Lowest level of a T-shaped junction of two quantum wells with 100 meV barriers

In this cross-section the outer rectangles reach to infinity. The inner column is 6 nm wide, and the inner row is 8 nm high.

 1   2   3
[4] [5] [6]
 7  [8]  9

Brackets mark the well material, with V = 0 and effective mass m = 0.35. Elsewhere V = 100 meV and m = 0.4. Bound the lowest level E of −∇·c∇ + V in the plane, where c = (38.1/m) meV·nm², and its binding energy below the continuum of the quantum wells. Where is the coarse lower bound's slack?

Bounds, including those on the binding energy, are rounded outwards (lower ones down, upper ones up). Gaps and binding energies come from the printed bounds.

In meV and nm, c = 108.9 in the well and 95.25 outside. Motion along any one column or row costs at least that line's one-dimensional lowest level ε.

line | well widths | ε ≥
column 1, 4, 7 | 8 nm | 10.2
column 2, 5, 8 | unbounded | 0
column 3, 6, 9 | 8 nm | 10.2
row 1, 2, 3 | no well | 100
row 4, 5, 6 | unbounded | 0
row 7, 8, 9 | 6 nm | 15.6

The outermost lines put the continuum's edge between 10.2071 and 10.2072. With ε as the potential along the other axis, and the smaller c throughout, the adiabatic bound is E ≥ 5.6 by columns and 6.8 by rows. Hard walls around an 8 nm strip give E ≤ 108.9×π²/64 ≤ 16.8, too high to show binding.

Hersch's method gives each shared border its own number p, and adds p∫ψ² over that border to the energy on one side and −p∫ψ² on the other, which changes nothing in total. Each rectangle then separates into intervals with these Robin coefficients at their ends (c∂ψ/∂n + pψ = 0), and E is at least the lowest rectangle's level. The table gives each interval's two coefficients and its ground state, with rounded constants and coordinates measured within the rectangle, and adds up the exact levels, each rounded down.

rectangle | x ends: ground state | y ends: ground state | level ≥
1 | (open, −4): exp(0.0420x) | (−93, open): exp(−0.976y) | 100 − 0.2 − 90.9 = 8.9
2 | (4, 4): cos(0.116x − 0.35) | (−93, open): exp(−0.976y) | 100 + 1.2 − 90.9 = 10.3
3 | (−4, open): exp(−0.0420x) | (−93, open): exp(−0.976y) | 100 − 0.2 − 90.9 = 8.9
4 | (open, −9): exp(0.0827x) | (73, 93): sin(0.298(8−y) + 0.34) | −0.8 + 9.6 = 8.8
5 | (9, 9): cos(0.159x − 0.48) | (18, 93): sin(0.238(8−y) + 0.27) | 2.7 + 6.1 = 8.8
6 | (−9, open): exp(−0.0827x) | (73, 93): sin(0.298(8−y) + 0.34) | −0.8 + 9.6 = 8.8
7 | (open, −57): exp(0.598x) | (open, −73): exp(0.766y) | 100 − 34.2 − 56.0 = 9.8
8 | (57, 57): sin(0.334x + 0.57) | (open, −18): exp(0.165y) | 12.1 − 3.0 = 9.1
9 | (−57, open): exp(−0.598x) | (open, −73): exp(0.766y) | 100 − 34.2 − 56.0 = 9.8

Hence E ≥ 8.8, set by rectangles 4, 5 and 6. Subdividing tightens this. Each row below uses the optimal p on its grid for the lower bound, and Rayleigh–Ritz with piecewise biquadratic functions for the upper one. Those end in exponential tails.

parts per inner side | per open side | numbers p | lower | upper | gap/binding | time
1 | 1 | 12 | 8.98 | 10.64 | 215% | 6 ms
2 | 2 | 60 | 9.322 | 9.509 | 24% | 10 ms
4 | 4 | 264 | 9.396 | 9.441 | 5.8% | 30 ms
8 | 8 | 1104 | 9.423 | 9.435 | 1.6% | 0.1 s
16 | 17 | 4900 | 9.4310 | 9.4338 | 0.36% | 0.6 s

It binds by 0.7733 to 0.7762 meV (the table divides by the first), where the adiabatic bound allows 3.5 and the certificate 1.5.

With undivided rectangles, the best p makes all 9 levels equal, and their Lagrange multipliers act as probabilities. On the best trial state the 9 inequalities have a total slack of 9.4338 − 8.98 ≈ 0.45. The shares, uncertified, are:

rectangle | multiplier | trial probability | slack
5 | 31.4% | 33.9% | 18.5%
4, 6 (each) | 27.9% | 28.6% | 8.6%
8 | 10.8% | 6.8% | 11.5%
7, 9 (each) | 0.6% | 0.6% | 26.4%
the other three together | 0.8% | 0.9% | 0.1%
sum as rounded | 100.0% | 100.0% | 100.1%